Is there a gap in a chain of 4 species with biased exchange?

Each site of an infinite chain has the states |0⟩, |1⟩, |2⟩, |3⟩, and H = Σhᵢ, where hᵢ acts on 2 consecutive sites as P₁ + P₂ + P₃ + P₄ + P₅ + (1/4)P₆, with orthogonal projectors on
P₁: |01⟩ − 3|10⟩
P₂: |03⟩ − 4|30⟩
P₃: 2|12⟩ − |21⟩
P₄: |13⟩ − 2|31⟩
P₅: 2|23⟩ − 3|32⟩
P₆: the span of |11⟩, |33⟩
Bound Δ, the infimum of the positive spectrum over all finite defects and domain walls between zero-energy states.

All bounds are rounded outwards (lower ones down, upper ones up). The percentage width comes from the printed bounds, as does the percentage after “at least”, which is rounded down.

The moves conserve the counts N(1), N(2) and N(3). Up to period 3, the repeating patterns on which no term acts are 0, 2, 02, 002 and 022.

Upper bounds. H maps a finite defect in such patterns only to other shapes and positions of it, and any positive level among these is at least Δ (z is the Bloch phase per step, tried at ±1). A search of hundreds of defects for low levels gave these examples:
- …000 1 000… only hops, in steps of 1. On it 10H = 10 − 3z − 3z⁻¹. At z = 1 this is 2/5.
- …222 1 222… only hops, in steps of 1. On it 5H = 5 − 2z − 2z⁻¹. At z = 1 this is 1/5.
- …222 3 222… only hops, in steps of 1. On it 13H = 13 − 6z − 6z⁻¹. At z = 1 this is 1/13.

On 3 sites, h₁+h₂ splits the strings on which it acts into connected classes. Those with the lowest nonzero levels are:
011 101 110: [[7,−6,0], [−6,20,−6], [0,−6,23]]/20, characteristic polynomial 400x³ − 1000x² + 689x − 107, eigenvalues 0.219, 0.863, 1.42
033 303 330: [[21,−16,0], [−16,68,−16], [0,−16,81]]/68, characteristic polynomial 4624x³ − 11560x² + 8125x − 1317, eigenvalues 0.231, 0.902, 1.37
111 (and 1 more with this spectrum): 1/2
112 121 211 (and 2 more with this spectrum): [[21,−8,0], [−8,20,−8], [0,−8,9]]/20, characteristic polynomial 400x³ − 1000x² + 661x − 93, eigenvalues 0.192, 0.804, 1.50
123 132 213 231 312 321: [[72,−30,−26,0,0,0], [−30,58,0,0,−26,0], [−26,0,26,−26,0,0], [0,0,−26,72,0,−30], [0,−26,0,0,104,−26], [0,0,0,−30,−26,58]]/65, characteristic polynomial x(x − 2)(325x² − 650x + 252)², eigenvalues 0, (65 − √949)/65 (×2), (65 + √949)/65 (×2), 2
203 230 320: [[13,−52,0], [−52,276,−102], [0,−102,153]]/221, characteristic polynomial x(221x² − 442x + 157), eigenvalues 0, 0.462, 1.54
233 323 332: [[29,−24,0], [−24,52,−24], [0,−24,49]]/52, characteristic polynomial 2704x³ − 6760x² + 4325x − 557, eigenvalues 0.172, 0.770, 1.56

A short certificate, checked exactly, is M = {h₁,h₂} + ΣᵢΣ_P aᵢ(P) g(P) Pᵢ ≥ 0, where h = Σg(P) P:
projector | g | a₁, a₂ | g − Σa
P₁ | 1 | 0.5, 0.45 | 0.05
P₂, P₄ | 1 | 0.4, 0.55 | 0.05
P₃ | 1 | 0.6, 0.35 | 0.05
P₅ | 1 | 0.55, 0.4 | 0.05
P₆ | 1/4 | 0.08, 0.12 | 0.05
The anticommutators have total weight 1 at distance 1, as in H², and farther terms commute and have products ≥ 0. So the translates of M add up to at most H² − 0.05H, and Δ ≥ 0.05.

Lower bounds. Let εₘ be the least nonzero level of m consecutive terms with open ends. Terms more than 1 apart commute, so their products are ≥ 0, and ‖h‖ ≤ 1. Squaring the block and adding its translates, as Knabe did, then gives Δ ≥ (mεₘ − 1)/(m − 1), which no length below makes positive. More flexibly, a semidefinite program makes Σᵢⱼhᵢhⱼ/(m − |i − j|) − γΣhᵢ/m + Y⊗1 − 1⊗Y ≥ 0 on the block, where Y acts on the excited states of m − 1 terms, within each class of strings that they connect. Over all translates Y cancels and only distant products are missing, so H² ≥ γH and Δ ≥ γ.
m | largest matrix | εₘ ≥ | in the class of | unknowns in Y | γ | seconds
2 | 6 | 0.1717 | 233 | 7 | 0.0769230 | 0.07
3 | 12 | 0.1372 | 2233 | – | not run | 0.04
4 | 30 | 0.1189 | 22233 | – | not run | 0.1
5 | 90 | 0.1081 | 222233 | – | not run | 0.3

What mattered at m = 2. Each version of that inequality is limited by a worst block state (uncertified), whose products at distance 0, 1, … add up to about the best γ, in units of its energy.
version | % of its energy in the leading parts of h | products by distance | γ
Y = 0 | P₂: 50, P₅: 50 | 1.000, −1.076 | none
full | P₅: 100 | 1.0000, −0.9231 | 0.0769230

So 0.0769230 ≤ Δ ≤ 1/13, a width of under 0.001% of the upper bound. The level ε₅ exceeds Δ by at least 40%.